He⁺ in a narrow cone: Temple and Lehmann bounds

In atomic units, H = −½∇² − 2/r acts in the 3D continuum region r < 3, cos θ > √(3/5), with ψ = 0 at r = 3 and ψ = 0 on the cone. Enclose E, the second level with the angular factor 5cos³θ − 3cos θ. Levels are counted within that sector.

Bounds, including intermediate ones, are rounded outwards (lower ones down, upper ones up). Gaps and percentages come from the printed numbers.

If E < ρ ≤ E₃, the third level, then (H − E)(H − ρ) ≥ 0. That gives Temple's E ≥ ⟨H⟩ − variance/(ρ − ⟨H⟩) whenever ⟨H⟩ < ρ. Removing the wall at r = 3 lowers every level, to the Coulomb level n = 3 + 3 = 6, so E₃ ≥ −2²/(2·6²) ≥ −0.05556. A share 0.11 of the kinetic energy holds −2/r above its level n = 4, −0.125/0.11. The other 0.89 sees the empty cavity, whose third level exceeds 10.42, so E₃ ≥ 0.89·10.42 − 0.125/0.11 ≥ 8.137. The tangent 2/r ≤ (13/8)/r² + 8/13 turns the empty cavity's Bessel order 7/2 into 3. That function's third positive zero exceeds 13.015, so E₃ ≥ 13.015²/18 − 8/13 ≥ 8.795. Rounding down, take ρ = 8.7.

The angular factor is an eigenfunction of the angular Laplacian with eigenvalue −12. Put r = 3x and write the radial function as r³ f(x). On 0 < x < 1,
  Hf = [−x f″ − 8f′ − 12f]/(18x).
The measure is x⁸ dx, and f needs f(1) = 0. The first three basis functions are
  f₁ = 1 − x,  Hf₁ = −(2/9)/x + 2/3
  f₂ = x − x²,  Hf₂ = −(4/9)/x + 1/3 + (2/3)x
  f₃ = x² − x³,  Hf₃ = −1 + x + (2/3)x²
i, j | ⟨fᵢ, fⱼ⟩ | ⟨fᵢ, Hfⱼ⟩ | ⟨Hfᵢ, Hfⱼ⟩
1, 1 | 1/495 | 7/1620 | 11/567
1, 2 | 1/660 | 16/4455 | 697/34020
2, 2 | 1/858 | 14/4455 | 2108/93555
1, 3 | 1/858 | 1/330 | 379/17820
2, 3 | 1/1092 | 71/25740 | 107/4455
3, 3 | 1/1365 | 5/2002 | 56/2145

The 2×2 secular equation 27ε² − 230ε + 312 = 0 has roots 1.6930 and 6.8256 (rounded up), so E ≤ 6.8256. Lehmann's vector, which maximizes the Temple bound, is near
  f = 3f₁ − 2f₂ = 3 − 5x + 2x²,
  Hf = (2/9)/x + 4/3 − (4/3)x,
with ⟨H⟩ = 1937/1080 ≈ 1.794 and variance 0.8323. Subtracting 0.8323/6.906 ≈ 0.121 gives E ≥ 1.673.
The 3×3 secular equation 324ε³ − 6825ε² + 33306ε − 38311 = 0 has roots 1.6864, 4.8144 and 14.565 (rounded up), so E ≤ 4.8144. Lehmann's vector is near
  f = 18f₁ − 43f₂ + 24f₃ = 18 − 61x + 67x² − 24x³,
  Hf = (136/9)/x − 79/3 − (14/3)x + 16x²,
with ⟨H⟩ = 11722/2403 ≈ 4.878 and variance 0.7901. Subtracting 0.7901/3.822 ≈ 0.207 gives E ≥ 4.671.

More polynomials close the gap, which is given relative to Δ = E₃ − E ≈ 4.23:
functions | Ritz upper | Temple with Ritz's vector | Lehmann lower | gap/Δ | seconds
2 | 6.9 | −21.5 | 1.6 | 1.3 | 0.002
3 | 4.82 | 4.16 | 4.67 | 0.035 | 0.003
4 | 4.789 | 4.662 | 4.745 | 0.010 | 0.004
5 | 4.7741 | 4.7517 | 4.7703 | 9.0e-4 | 0.005
7 | 4.773266 | 4.773105 | 4.773223 | 1.0e-5 | 0.007
9 | 4.77326271 | 4.77326229 | 4.77326259 | 2.8e-8 | 0.01

The lower bound that each floor gives, with three functions (the last is min Hψ/ψ for a polynomial with two nodes):
floor | ρ | Lehmann
free atom | −0.05556 | no bound
shared kinetic energy | 8.137 | 4.646
inverse-square tangent | 8.795 | 4.684
local energy | 9 | 4.693
At ρ = 8.7, raising the lower bound from 4.67 to 4.77326259 closes 69% of the 3-function gap.

Local-energy bounds on the same level as the outer wall moves:
outer wall's r | lower | upper
2.1 | 10.5169 | 10.5170
2.7 | 6.0497 | 6.0498
3 | 4.7732 | 4.7733
3.9 | 2.5977 | 2.5978